Exactly solvable pieces for the spin-2 Heisenberg model on the stacked maple-leaf lattice, J = (1, 1/2, 1/2, 1/2)

Spins 2 sit on the infinite stacked maple-leaf lattice (identical layers directly above each other). Its 3D cell has six sites (A1 to A6), and A4(0,−1,0) is A4 shifted by (0,−1,0) cells. Each cell's 21 bonds form four symmetry classes:
class 1, J₁ = 1: A1–A2, A1–A5, A2–A5, A3–A4, A3–A6, A4–A6 (in a layer, making triangles)
class 2, J₂ = 1/2: A1–A4(0,−1,0), A2–A6, A3–A5(−1,0,0) (in a layer, making dimers)
class 3, J₃ = 1/2: A1–A3(1,0,0), A1–A6(0,−1,0), A2–A3, A2–A4(0,−1,0), A4–A5(−1,0,0), A5–A6 (in a layer, making hexagons)
class 4, J₄ = 1/2: A1–A1(0,0,1), A2–A2(0,0,1), A3–A3(0,0,1), A4–A4(0,0,1), A5–A5(0,0,1), A6–A6(0,0,1) (between layers, making chains)
H = Σ J Sᵢ·Sⱼ counts each bond once, with ħ = 1. Bound the ground-state energy per site, e.

Decimal bounds are rounded outwards (lower ones down, upper ones up). Gaps and percentages come from the printed numbers.

Let cₖ be the mean of ⟨S·S⟩ over class k. The classes have 1, 1/2, 1 and 1 bonds per site, so e = c₁ + (1/4)c₂ + (1/2)c₃ + (1/2)c₄. An operator inequality on a small piece, averaged over its symmetry copies, constrains c₁, c₂, c₃ and c₄ in any state. Minimizing e under such constraints gives a lower bound. A piece's sites are numbered as listed, and a sum of spins shares its letter with its quantum number.

Single bonds allow −6 ≤ c₁, c₂, c₃, c₄ ≤ 4, so e ≥ −27/2, with the optimum c = (−6, −6, −6, −6).

Stars.
(a) On the four-arm star {A1, A2, A5, A3(1,0,0), A6(0,−1,0)}, K = S₂+S₃+S₄+S₅ and T = S₁+K give S₁·K = (1/2)T(T+1) − (1/2)K(K+1) − 3, with minimum −18 at (K, T) = (8, 6) (next −16 at (7, 5), then −14 at (6, 4)). Its bonds 1–2, 1–3 (class 1) and 1–4, 1–5 (class 3) give 2c₁ + 2c₃ ≥ −18, which the last optimum's −24 violates.
(b) On the five-arm star {A1, A2, A5, A1(0,0,1), A1(0,0,−1), A4(0,−1,0)}, K = S₂+…+S₆ and T = S₁+K give S₁·K = (1/2)T(T+1) − (1/2)K(K+1) − 3, with minimum −22 at (K, T) = (10, 8) (next −20 at (9, 7), then −18 at (8, 6)). Its bonds 1–2, 1–3 (class 1), 1–6 (class 2) and 1–4, 1–5 (class 4) give 2c₁ + c₂ + 2c₄ ≥ −22, which the last optimum's −30 violates.
By (a) and (b), e = (1/4)(2c₁ + 2c₃) + (1/4)(2c₁ + c₂ + 2c₄) ≥ −9/2 − 11/2 = −10, now at c = (−5, −4, −4, −4).

Simplices.
(c) On the triangle {A1, A5, A3(1,0,0)}, T = S₁+S₂+S₃ gives S₁·S₂ + S₁·S₃ + S₂·S₃ = (1/2)T(T+1) − 9, with minimum −9 at T = 0 (next −8 at 1, then −6 at 2). Its bonds 1–2 (class 1), 2–3 (class 2) and 1–3 (class 3) give c₁ + c₂ + c₃ ≥ −9, which the last optimum's −13 violates.
(d) The triangle {A1, A2, A5} has the levels of (c). Its three bonds of class 1 give 3c₁ ≥ −9, which the last optimum's −15 violates.
The new optimum also rests on a piece of an earlier kind.
(e) On the three-arm star {A1, A1(0,0,1), A1(0,0,−1), A3(1,0,0)}, K = S₂+S₃+S₄ and T = S₁+K give S₁·K = (1/2)T(T+1) − (1/2)K(K+1) − 3, with minimum −14 at (K, T) = (6, 4) (next −12 at (5, 3), then −10 at (4, 2)). Its bonds 1–4 (class 3) and 1–2, 1–3 (class 4) give c₃ + 2c₄ ≥ −14, which the last optimum's −12 satisfies.
By (e), (c) and (d), e = (1/4)(c₃ + 2c₄) + (1/4)(c₁ + c₂ + c₃) + (1/4)(3c₁) ≥ −7/2 − 9/4 − 9/4 = −8, now at c = (−3, −2, −4, −5).

Complete multipartite pieces gain nothing, as c = (−3, −2, −4, −5) still satisfies all 5 inequalities kept for these pieces, which aren't listed here.

Pieces with weighted inner bonds.
(f) On the 8-site piece {A1, A1(0,0,1), A1(0,0,−1), A3(1,0,0), A2, A5, A4(0,−1,0), A6(0,−1,0)}, K = S₅+S₆, L = S₇+S₈, M = S₂+S₃+S₄+K+L and T = S₁+M give S₁·M + S₇·S₈ + S₅·S₆ = (1/2)T(T+1) − (1/2)M(M+1) + (1/2)L(L+1) + (1/2)K(K+1) − 15, with minimum −28 at (K, L, M, T) = (1, 1, 8, 6), (1, 2, 9, 7) and (2, 2, 10, 8) (next −27), up to swapping like groups of sites. Its bonds 1–5, 1–6, 5–6, 7–8 (class 1), 1–7 (class 2), 1–4, 1–8 (class 3) and 1–2, 1–3 (class 4) give 4c₁ + c₂ + 2c₃ + 2c₄ ≥ −28, which the last optimum's −32 violates.
By (f), e = (1/4)(4c₁ + c₂ + 2c₃ + 2c₄) ≥ −7, now at c = (−3, 0, −4, −4).

Trial states give upper bounds.
Point the spins in a plane, with A1 at 0°, A2 at 120°, A3 at 270°, A4 at 150°, A5 at 240°, A6 at 30°, and turn them by 240°, 240° and 180° per cell along the three axes. Then c₁ = 4cos 120°, c₂ = 4cos 90°, c₃ = 4cos 150° and c₄ = 4cos 180°, so e ≤ −5.7320.
Put A3 and A5 down and A1, A2, A4 and A6 up, reversing with each step along the second or third axis. Then 4 of 6, 1 of 3, 6 of 6 and 6 of 6 bonds are antiparallel, so c = (−4/3, 4/3, −4, −4) and e ≤ −5.
On each antiparallel bond of class 1, 3 or 4, with i up and j down, now apply exp(−2iθ SˣᵢSʸⱼ), and write s = sin θ, u = cos θ. These gates commute, and a partner of spin S shortens a site's mean spin by u^(2S). Summing 2S over a site's partners gives m = 20 (A1, A2, A4, A6) and 24 (A3, A5). With g = uᵐ⁻¹, a gated bond's ⟨S·S⟩ is multiplied by gᵢgⱼ + s(gᵢ + gⱼ), and any other's by u^(2S) for each partner that its ends don't share:
  c₁ = (4/3)u³² − (8/3)u⁴² − (8/3)su¹⁹ − (8/3)su²³
  c₂ = (4/3)u²⁴ + (4/3)u³² − (4/3)u⁴⁰
  c₃ = −(4/3)u³⁸ − (8/3)u⁴² − (16/3)su¹⁹ − (8/3)su²³
  c₄ = −(8/3)u³⁸ − (4/3)u⁴⁶ − (16/3)su¹⁹ − (8/3)su²³
At s = 0.06, c ≈ (−1.5217, 1.2949, −4.1799, −4.1800) and e ≤ −5.3779.

Each row keeps the pieces above it, except in the last column. Gaps run from the exact fractions above to the −5.7320 of the coplanar state, relative to its magnitude.
pieces added | inequalities kept for these pieces (the strongest for each left side) | e ≥ | gap | e ≥ from these and single bonds
single bonds | 8 | −13.5000 | 136% | −13.5000
stars | 36 | −10.0000 | 74% | −10.0000
simplices | 2 | −8.0000 | 40% | −9.0000
complete multipartite pieces | 5 | −8.0000 | 40% | −11.2500
pieces with weighted inner bonds | 487 | −7.0000 | 22% | −7.0000
The last column also rests on:
  2c₁ + c₂ + c₃ ≥ −20, from equal weights on the square {A1, A2, A5, A4(0,−1,0)} (opposite corners first)
  2c₁ + 2c₄ ≥ −20, from equal weights on the square {A1, A2(0,0,1), A2, A1(0,0,1)} (opposite corners first)
  2c₁ + 2c₃ ≥ −20, from equal weights on the square {A1, A4(1,0,0), A5, A3(1,0,0)} (opposite corners first)
  2c₃ + 2c₄ ≥ −20, from equal weights on the square {A1, A3(1,0,1), A1(0,0,1), A3(1,0,0)} (opposite corners first)
  for simplices, e = (1/4)c₃ + (1/2)c₄ + (1/4)(c₁ + c₂ + c₃) + (1/4)(3c₁) ≥ −3/2 − 3 − 9/4 − 9/4 = −9
  for complete multipartite pieces, e = (1/4)(2c₁ + c₂ + c₃) + (3/16)(2c₁ + 2c₄) + (1/16)(2c₁ + 2c₃) + (1/16)(2c₃ + 2c₄) ≥ −5 − 15/4 − 5/4 − 5/4 = −45/4
Of the inequalities kept in all rows together, 520 aren't printed above, as no bound in the table needs them.

So −7.0000 ≤ e ≤ −5.7320. With e ≤ −5.7320, single bonds and the lettered inequalities force −3.000 ≤ c₁ ≤ 0.024; c₃ ≤ 2.536; c₄ ≤ 0.536.